Single positivity conditions for spinless fermions on a bow tie

The c are fermion operators, and n = c†c. There are N particles. Enclose the lowest eigenvalue E₀ of
  H = 6n₁n₂ + 6n₁n₃ + 2n₂n₃ + 6n₃n₄ + 2n₃n₅ + 6n₄n₅ − (c†₁c₂ + c†₁c₃ + c†₂c₃ + c†₃c₄ + c†₃c₅ + c†₄c₅ + h.c.); N = 2

Bounds are rounded outwards (lower ones down, upper ones up). Percentages come from the rounded numbers as printed.

H is unchanged by complex conjugation and the site permutation (1 4)(2 5). Average the ground state over the group that these generate, and write ≃ between operators that then have equal means. Then H ≃ −4c†₁c₂ − 4c†₁c₃ − 4c†₂c₃ + 12n₁n₂ + 12n₁n₃ + 4n₂n₃. The aim is to write this as a constant plus positive multiples of operators P with ⟨P⟩ ≥ 0. Below, |A|² is A†A. The standard conditions D, Q and G are A†A for A made of cc, c†c† and c†c, while T1 and T2 are A†A + AA† for ccc and c†cc.

With inequalities on single sites and bonds, the operators are
  P₁ = 2 − Σn ≃ 2 − 2n₁ − 2n₂ − n₃ (mean 0)
  P₂ = n₁n₂ (D)
  P₃ = |n₁(1 − n₂) − c†₁c₂|² = n₁ + n₂ − 2n₁n₂ − (c†₁c₂ + h.c.) ≃ n₁ + n₂ − 2c†₁c₂ − 2n₁n₂
  P₄ = n₁n₃ (D)
  P₅ = (1 − n₁)(1 − n₃) = 1 − n₁ − n₃ + n₁n₃ (Q)
  P₆ = |n₁(1 − n₃) − c†₁c₃|² = n₁ + n₃ − 2n₁n₃ − (c†₁c₃ + h.c.) ≃ n₁ + n₃ − 2c†₁c₃ − 2n₁n₃
  P₇ = n₂n₃ (D)
  P₈ = (1 − n₂)(1 − n₃) = 1 − n₂ − n₃ + n₂n₃ (Q)
  P₉ = |n₂(1 − n₃) − c†₂c₃|² = n₂ + n₃ − 2n₂n₃ − (c†₂c₃ + h.c.) ≃ n₂ + n₃ − 2c†₂c₃ − 2n₂n₃
Then 3H ≃ 4P₁ + 48P₂ + 6P₃ + 44P₄ + 4P₅ + 6P₆ + 20P₇ + 4P₈ + 6P₉ − 16, so E₀ ≥ −16/3 ≥ −5.3334.

Allowing triangles too, the new operators are
  P₁₀ = Σn − 2 ≃ −2 + 2n₁ + 2n₂ + n₃ (mean 0)
  P₁₁ = |n₂(1 − n₃) − 2c†₂c₃|² = n₂ + 4n₃ − 5n₂n₃ − (2c†₂c₃ + h.c.) ≃ n₂ + 4n₃ − 4c†₂c₃ − 5n₂n₃
  P₁₂ = |c†₁ + c†₂ + c†₃|² = 3 − n₁ − n₂ − n₃ − (c†₁c₂ + c†₁c₃ + c†₂c₃ + h.c.) ≃ 3 − n₁ − n₂ − n₃ − 2c†₁c₂ − 2c†₁c₃ − 2c†₂c₃
  P₁₃ = |2c₁ − c₂ − 2c₃|² = 4n₁ + n₂ + 4n₃ − (2c†₁c₂ + 4c†₁c₃ − 2c†₂c₃ + h.c.) ≃ 4n₁ + n₂ + 4n₃ − 4c†₁c₂ − 8c†₁c₃ + 4c†₂c₃
  P₁₄ = |2c†₁ + 2c†₂ + c†₃|² = 9 − 4n₁ − 4n₂ − n₃ − (4c†₁c₂ + 2c†₁c₃ + 2c†₂c₃ + h.c.) ≃ 9 − 4n₁ − 4n₂ − n₃ − 8c†₁c₂ − 4c†₁c₃ − 4c†₂c₃
  P₁₅ = n₁n₂n₃ + (1 − n₁)(1 − n₂)(1 − n₃) = 1 − n₁ − n₂ − n₃ + n₁n₂ + n₁n₃ + n₂n₃ (T1)
Then 7H ≃ 26P₂ + 26P₄ + 30P₁₀ + 6P₁₁ + 2P₁₂ + 2P₁₃ + 2P₁₄ + 58P₁₅ − 22, so E₀ ≥ −22/7 ≥ −3.1429.

Allowing sums of pairs on triangles too, the new operators are
  P₁₆ = |c₂c₁ + 2c₃c₁ − c₃c₂|² = n₁n₂ + 4n₁n₃ + n₂n₃ + (2n₁c†₂c₃ + n₂c†₁c₃ − 2n₃c†₁c₂ + h.c.) ≃ n₁n₂ + 4n₁n₃ + n₂n₃ + 4n₁c†₂c₃ + 2n₂c†₁c₃ − 4n₃c†₁c₂ (D)
  P₁₇ = |c₂c₁ − 2c₃c₁ + c₃c₂|² = n₁n₂ + 4n₁n₃ + n₂n₃ − (2n₁c†₂c₃ + n₂c†₁c₃ + 2n₃c†₁c₂ + h.c.) ≃ n₁n₂ + 4n₁n₃ + n₂n₃ − 4n₁c†₂c₃ − 2n₂c†₁c₃ − 4n₃c†₁c₂ (D)
  P₁₈ = |2c₂c₁ + c₃c₁ + c₃c₂|² = 4n₁n₂ + n₁n₃ + n₂n₃ + (2n₁c†₂c₃ − 2n₂c†₁c₃ + n₃c†₁c₂ + h.c.) ≃ 4n₁n₂ + n₁n₃ + n₂n₃ + 4n₁c†₂c₃ − 4n₂c†₁c₃ + 2n₃c†₁c₂ (D)
  P₁₉ = |2c†₁c†₂ − c†₁c†₃ − 2c†₂c†₃|² = 9 − 5n₁ − 8n₂ − 5n₃ + 4n₁n₂ + n₁n₃ + 4n₂n₃ − (2c†₁c₂ + 4c†₁c₃ − 2c†₂c₃ + 2n₁c†₂c₃ − 4n₂c†₁c₃ − 2n₃c†₁c₂ + h.c.) ≃ 9 − 5n₁ − 8n₂ − 5n₃ − 4c†₁c₂ − 8c†₁c₃ + 4c†₂c₃ + 4n₁n₂ + n₁n₃ + 4n₂n₃ − 4n₁c†₂c₃ + 8n₂c†₁c₃ + 4n₃c†₁c₂ (Q)
  P₂₀ = |2c†₁c†₂ + 2c†₁c†₃ + c†₂c†₃|² = 9 − 8n₁ − 5n₂ − 5n₃ + 4n₁n₂ + 4n₁n₃ + n₂n₃ − (2c†₁c₂ − 2c†₁c₃ + 4c†₂c₃ − 4n₁c†₂c₃ + 2n₂c†₁c₃ − 2n₃c†₁c₂ + h.c.) ≃ 9 − 8n₁ − 5n₂ − 5n₃ − 4c†₁c₂ + 4c†₁c₃ − 8c†₂c₃ + 4n₁n₂ + 4n₁n₃ + n₂n₃ + 8n₁c†₂c₃ − 4n₂c†₁c₃ + 4n₃c†₁c₂ (Q)
Then 3H ≃ 15P₁₀ + 3P₁₁ + 12P₁₅ + P₁₆ + 3P₁₇ + 2P₁₈ + 2P₁₉ + P₂₀ − 9, so E₀ ≥ −3.

For an upper bound, take the state (unnormalized; a ket lists its sites' occupations, and its own creation operators stand in the order of those sites):
  |10100⟩ + 4|10010⟩ + 4|10001⟩ + 2|01100⟩ + 4|01010⟩ + 4|01001⟩ + |00110⟩ + 2|00101⟩ on sites 1, 2, 3, 4 and 5, with ⟨c†₁c₂⟩ = ⟨c†₄c₅⟩ = 17/37, ⟨c†₁c₃⟩ = ⟨c†₂c₃⟩ = ⟨c†₃c₄⟩ = ⟨c†₃c₅⟩ = 6/37, ⟨n₁n₂⟩ = ⟨n₄n₅⟩ = 0, ⟨n₁n₃⟩ = ⟨n₃n₄⟩ = 1/74, ⟨n₂n₃⟩ = ⟨n₃n₅⟩ = 2/37
This gives −4·(17/37) − 8·(6/37) = −116/37 from the hopping and 12·(1/74) + 4·(2/37) = 14/37 from the interaction. So ⟨H⟩ = −102/37 ≤ −2.7567.

Hence −3 ≤ E₀ ≤ −2.7567, a gap of 7.8% of the energy that the trial state gains by hopping (3.135). Numerically (uncertified) E₀ ≈ −2.7714, so the lower bound has 94% of the slack.